Bosons at fillings 1/2, 3/2 and 10 of the lowest Landau level, with V₀ = 1 and V₂ = 0.2

Spinless bosons on the infinite plane are confined to the lowest Landau level, with ν particles per flux quantum. A pair with relative angular momentum m costs Vₘ, with V₀ = 1 and V₂ = 0.2, and all others zero. We bound e, the least energy per particle, in this projected model.

Bounds are rounded outwards: lower ones down, and upper ones (the trial states' energies) up. Gaps and percentages come from the printed numbers.

The guiding centres Rⱼ have a structure factor s = ⟨|Σⱼ exp(ik·Rⱼ)|²⟩/N ≥ 0, averaged over angles and without the mean density's peak. Write x = k² and [f] = ∫s f exp(−x/2) dx. A particle has on average aₘ = 2ν − 2(−1)ᵐ + [Lₘ] ≥ 0 partners of relative angular momentum m, with Laguerre's Lₘ(x). The statistics make aₘ = 0 for odd m. With U = L₀ + 0.2L₂ = 6/5 − (2/5)x + (1/10)x², e = ½ΣVₘaₘ = 1.2ν − 1.2 + [U]/2. Since s ≥ 0, any W ≤ U has [W] ≤ [U]. A certificate is a W whose moment the constraints bound from below. Interval arithmetic proves each inequality for all x > 0.

ν = 1/2.
W = 0.01L₀ − 0.452L₁ − 0.059L₃ + 0.015L₅ + 0.01L₆ + 0.005L₇ = −0.471 + 0.459x + 0.228x²/2 − 0.466x³/6 + 0.4x⁴/24 − 0.18x⁵/120 + 0.045x⁶/720 − 0.005x⁷/5040 ≤ U

x | 0.5 | 1 | 2 | 3.6 | 7 | 11.1 | 19
U | 1.025 | 0.900 | 0.800 | 1.056 | 3.300 | 9.081 | 29.70
W | −0.222 | 0.040 | 0.504 | 1.056 | 3.031 | 9.008 | 28.15

So [W] = 1.022 + 0.942ν + 0.01a₀ + 0.01a₆, and e ≥ −0.6 + 0.7465 = 0.1465.

ν = 3/2.
W = −0.39L₁ = −0.39 + 0.39x ≤ U

x | 0.5 | 1 | 2 | 4 | 7 | 10 | 15 | 48.3
U | 1.025 | 0.900 | 0.800 | 1.200 | 3.300 | 7.200 | 17.70 | 215
W | −0.195 | 0 | 0.390 | 1.170 | 2.340 | 3.510 | 5.460 | 18.45

So [W] = 0.78 + 0.78ν, and e ≥ 0.6 + 0.975 = 1.575.

ν = 10. Use the same certificate.

So [W] = 0.78 + 0.78ν, and e ≥ 10.8 + 4.29 = 15.09.

From above, a condensate with one vortex in each cell of area 2π has e = νΣU(G²) exp(−G²/2), over all reciprocal vectors. The triangular lattice's first shells, of six each, have G² = 4π/√3 times 1, 3 and 4, where U = 3.562, 39.87 and 73.81. The table sums all shells, unrounded, and its rectangular lattice is the best of 93 shapes tried. Laughlin's 1/p state has aₘ = 0 for m < p, so its energy is at most the largest that the constraints then allow.

State | ν = 1/2 | ν = 3/2 | ν = 10
triangular vortex lattice | 0.887 | 2.66 | 17.73
square vortex lattice | 0.873 | 2.62 | 17.46
rectangular vortex lattice, sides 1 : √3 | 0.847 | 2.54 | 16.93
Laughlin fluid | 0.546 (1/2) | – | –
domains of Laughlin's 1/2 and a vortex lattice | – | 2.81 (lattice at ν = 7/4) | –

Optimized lower bounds follow, first from the pair constraints up to a given m, and last with one group of them left out.

Constraints | ν = 1/2 | ν = 3/2 | ν = 10 | Time
m ≤ 2 | 0 | 1.59 | 15.19 | 0.01 s
m ≤ 3 | 0 | 1.59 | 15.19 | <0.01 s
m ≤ 5 | 0.128 | 1.81 | 16.13 | 0.01 s
m ≤ 7 | 0.149 | 1.83 | 16.19 | 0.02 s
m ≤ 11 | 0.157 | 1.83 | 16.19 | 0.03 s
m ≤ 15 | 0.157 | 1.83 | 16.19 | 0.04 s
m ≤ 19 | 0.158 | 1.83 | 16.19 | 0.05 s
m ≤ 19 without the statistics' zeros | 0 | 0.59 | 10.79 | –
m ≤ 19 without aₘ ≥ 0 | 0.129 | 1.81 | 16.15 | –

With gaps relative to the best trial energy:
At ν = 1/2, 0.158 ≤ e ≤ 0.546 (71%).
At ν = 3/2, 1.83 ≤ e ≤ 2.54 (28%).
At ν = 10, 16.19 ≤ e ≤ 16.93 (4.4%).

The first amplitudes at the relaxations' optima are uncertified, and 0 means under 0.0005.

m | 0 | 2 | 4 | 6
ν = 1/2: aₘ with pair constraints | 0 | 1.58 | 5.18 | 0
ν = 3/2: aₘ with pair constraints | 2.66 | 5.11 | 12.69 | 0
in the best trial state | 4.02 | 5.31 | 10.53 | 0.93
ν = 10: aₘ with pair constraints | 25.32 | 35.35 | 73.97 | 0
in the best trial state | 26.78 | 35.40 | 70.19 | 6.19